Extended Bose–Hubbard model on the kagome bilayer at fixed chemical potential: moment bootstrap

Each site of the infinite kagome bilayer (one layer directly above the other) holds any number of bosons, n = b†b. A site has 4 in-plane bonds and 1 interlayer bond.
H = −Σ_in-plane (b_i†b_j + h.c.) − 3 Σ_interlayer (b_i†b_j + h.c.) + (2/3) Σ_in-plane n_i n_j + 2 Σ_interlayer n_i n_j + 3 Σ n_i(n_i − 1) − 8 Σ n_i.
Bound e, the lowest energy per site over all particle numbers.

Bounds and proved ranges are rounded outwards (lower ends down, upper ends up). Gaps come from the rounded bounds.

For a first lower bound, dropping (b_i − b_j)†(b_i − b_j) ≥ 0 and n_i n_j ≥ 0 from every bond leaves 3n(n − 1) − 15n on each site. For n = 0, 1, 2, … this convex function starts 0, −15, −24, −27, −24, −15, so e ≥ −27.

Trial states give the upper bounds −11.861 from a mean-field product with ⟨n⟩ = 1.54 and |⟨b⟩| = 1.20; −12.181 from a product of clusters of 4 sites.

The bootstrap works with the moments of a large periodic lattice's ground state, which stays a ground state when averaged over the space group, complex conjugation and the global phase. Let 1 be a neighbour of site 0 across an in-plane bond and 2 be a neighbour across an interlayer bond, and average over the choices. Then
e = −8⟨n⟩ + 3⟨b†²b²⟩ − 4⟨b₀†b₁⟩ − 3⟨b₀†b₂⟩ + (4/3)⟨n₀n₁⟩ + ⟨n₀n₂⟩.
Minimizing this under constraints that the ground state obeys gives a lower bound. For any operators O, the matrix ⟨O†O′⟩ is positive (positivity), and ⟨[H, O]⟩ = 0 (stationarity). As no O can lower the energy, the matrix G(O, O′) = ½⟨O†[H, O′] + O′†[H, O]⟩ is positive too (stability). For example,
G(b, b) = 8⟨n⟩ − 6⟨b†²b²⟩ + 4⟨b₀†b₁⟩ + 3⟨b₀†b₂⟩ − (8/3)⟨n₀n₁⟩ − 2⟨n₀n₂⟩
G(b†, b†) = −8 + (26/3)⟨n⟩ + 6⟨b†²b²⟩ − 4⟨b₀†b₁⟩ − 3⟨b₀†b₂⟩ + (8/3)⟨n₀n₁⟩ + 2⟨n₀n₂⟩
G(n, n) = 4⟨b₀†b₁⟩ + 3⟨b₀†b₂⟩
G(b², b²) = 10⟨b†²b²⟩ − 12⟨b†³b³⟩ + 8⟨b₀†²b₀b₁⟩ + 6⟨b₀†²b₀b₂⟩ − (16/3)⟨b₀†²b₁†b₀²b₁⟩ − 4⟨b₀†²b₂†b₀²b₂⟩
G(b†b², b†b²) = 2⟨b†²b²⟩ − 10⟨b†³b³⟩ − 6⟨b†⁴b⁴⟩ + 8⟨b₀†²b₀b₁⟩ + 6⟨b₀†²b₀b₂⟩ − (8/3)⟨b₀†²b₁†b₀²b₁⟩ − 2⟨b₀†²b₂†b₀²b₂⟩ + 4⟨b₀†³b₀²b₁⟩ + 3⟨b₀†³b₀²b₂⟩ − (8/3)⟨b₀†³b₁†b₀³b₁⟩ − 2⟨b₀†³b₂†b₀³b₂⟩
G(b†², b†²) = −20 + (152/3)⟨n⟩ + 62⟨b†²b²⟩ + 12⟨b†³b³⟩ − 16⟨b₀†b₁⟩ − 12⟨b₀†b₂⟩ + (64/3)⟨n₀n₁⟩ + 16⟨n₀n₂⟩ − 8⟨b₀†²b₀b₁⟩ − 6⟨b₀†²b₀b₂⟩ + (16/3)⟨b₀†²b₁†b₀²b₁⟩ + 4⟨b₀†²b₂†b₀²b₂⟩
G(b, b†b²) = 2⟨b†²b²⟩ − 6⟨b†³b³⟩ + 4⟨b₀†²b₀b₁⟩ + 3⟨b₀†²b₀b₂⟩ − (8/3)⟨b₀†²b₁†b₀²b₁⟩ − 2⟨b₀†²b₂†b₀²b₂⟩

The first rung is positivity for the operators 1, b₀², b₀³, and b, b† and n on site 0 and its 5 neighbours. Later rungs add stationarity and stability, which grow with the moments in use, and these groups of operators with their adjoints (not counting any that the first rung has):
hops (10 operators): b_i†b_j, n_j on bonds at site 0
far (24 operators): b within two steps
cubics (52 operators): b_i, n_i b_i, n_i b_j, b_i†b_j² on the hops' bonds
pairs (21 operators): b_i², b_i b_j there
quartics (31 operators): b_i†²b_i², b_i†²b_i b_j, n_i n_j there
integers: ⟨O†(n₀ − m)(n₀ − m − 1)O′⟩ is positive, for m = 0…3 and O of degree 2 or less
Each dual certificate is checked in interval arithmetic. Its residual is controlled by a priori bounds ⟨b†ᵏbᵏ⟩ ≤ 3.5, 8.8, 20, 38, … for k = 1, 2, …, which follow from G(bᵏ, bᵏ) ≥ 0.

Each row keeps the earlier constraints. Where there was a choice, the first column shows the gap that each candidate would leave, and the best was taken. Gaps to −12.181 are relative to the size of the best trial state's hopping energy, which is 10.2.
gap if added | added | moments | largest matrix | e ≥ | gap | seconds (other candidates excluded)
– | first rung | 13 | 7 | −15.188 | 29% | 0.02
– | stationarity and stability | 42 | 7 | −15.188 | 29% | 0.02
hops 7.5%, far 29%, cubics 16%, pairs 29%, quartics 28%, integers 27% | hops | 174 | 17 | −12.948 | 7.5% | 0.08
far 7.5%, cubics 6.0%, pairs 6.3%, quartics 5.7%, integers 7.5% | quartics | 392 | 48 | −12.758 | 5.7% | 0.3
far 5.6%, cubics 5.1%, pairs 5.6%, integers 5.5% | cubics | 1189 | 48 | −12.705 | 5.1% | 3
far 3.8%, pairs 5.1%, integers 5.1% | far | 1848 | 48 | −12.567 | 3.8% | 12
pairs 3.8%, integers 3.8% | pairs | 1850 | 48 | −12.566 | 3.8% | 11
– | integers | 1850 | 48 | −12.564 | 3.8% | 11
The last rung has 96 stationarity equations. Its gap is 6.1% without stability, 5.7% without hops, 5.5% without cubics, 5.1% without far, 4.7% without quartics and still 3.8% without any one of stationarity, pairs or integers.

Some optimal moments of the first and last rungs follow. They are uncertified, and quantities at an optimum use their unrounded values. Extremizing a moment on the last rung, with the energy held below the best trial state's, proves a range for it. A dash marks a first-rung moment that isn't in e, or a range that wasn't calculated.
moment | first rung | last rung | proved range
⟨n⟩ | 1.69 | 1.57 | 1.47 to 1.65
⟨b†²b²⟩ | 1.16 | 1.68 | 1.41 to 1.90
⟨b₀†b₁⟩ | 1.69 | 1.45 | 1.24 to 1.51
⟨b₀†b₂⟩ | 1.687 | 1.520 | –
⟨n₀n₁⟩ | 2.848 | 2.341 | –
⟨b†³b³⟩ | – | 1.189 | –
At the last optimum, G(b, b†b²)² ≤ G(b, b) G(b†b², b†b²) reads 1.09² ≤ 2.24 × 8.00. The density is strictly between 1 and 2, which excludes a Mott insulator of integer filling. In all, −12.564 ≤ e ≤ −12.181. Fitted to the last rung's moments, the operator A ≈ b₀ + 0.23n₀b₀ − 0.26 Σ_in-plane b_j − 0.65 Σ_interlayer b_j + 0.025n₀ Σ_in-plane b_j + 0.046n₀ Σ_interlayer b_j + 0.016 Σ_in-plane n_j b_j + 0.079 Σ_interlayer n_j b_j has ⟨A†A⟩ = 0.0019 before rounding, against 1.6 for its first term alone, so its square is a nearly tight constraint.

With stationarity, stability, hops, quartics and cubics added, at other chemical potentials:
coefficient of Σ n | e ≥ | trial state's e | ⟨n⟩
−5 | −8.41 | −7.93 | 1.14 to 1.38
−13/2 | −10.45 | −9.95 | 1.29 to 1.53
−19/2 | −15.18 | −14.62 | 1.58 to 1.81
−11 | −17.87 | −17.29 | 1.73 to 1.95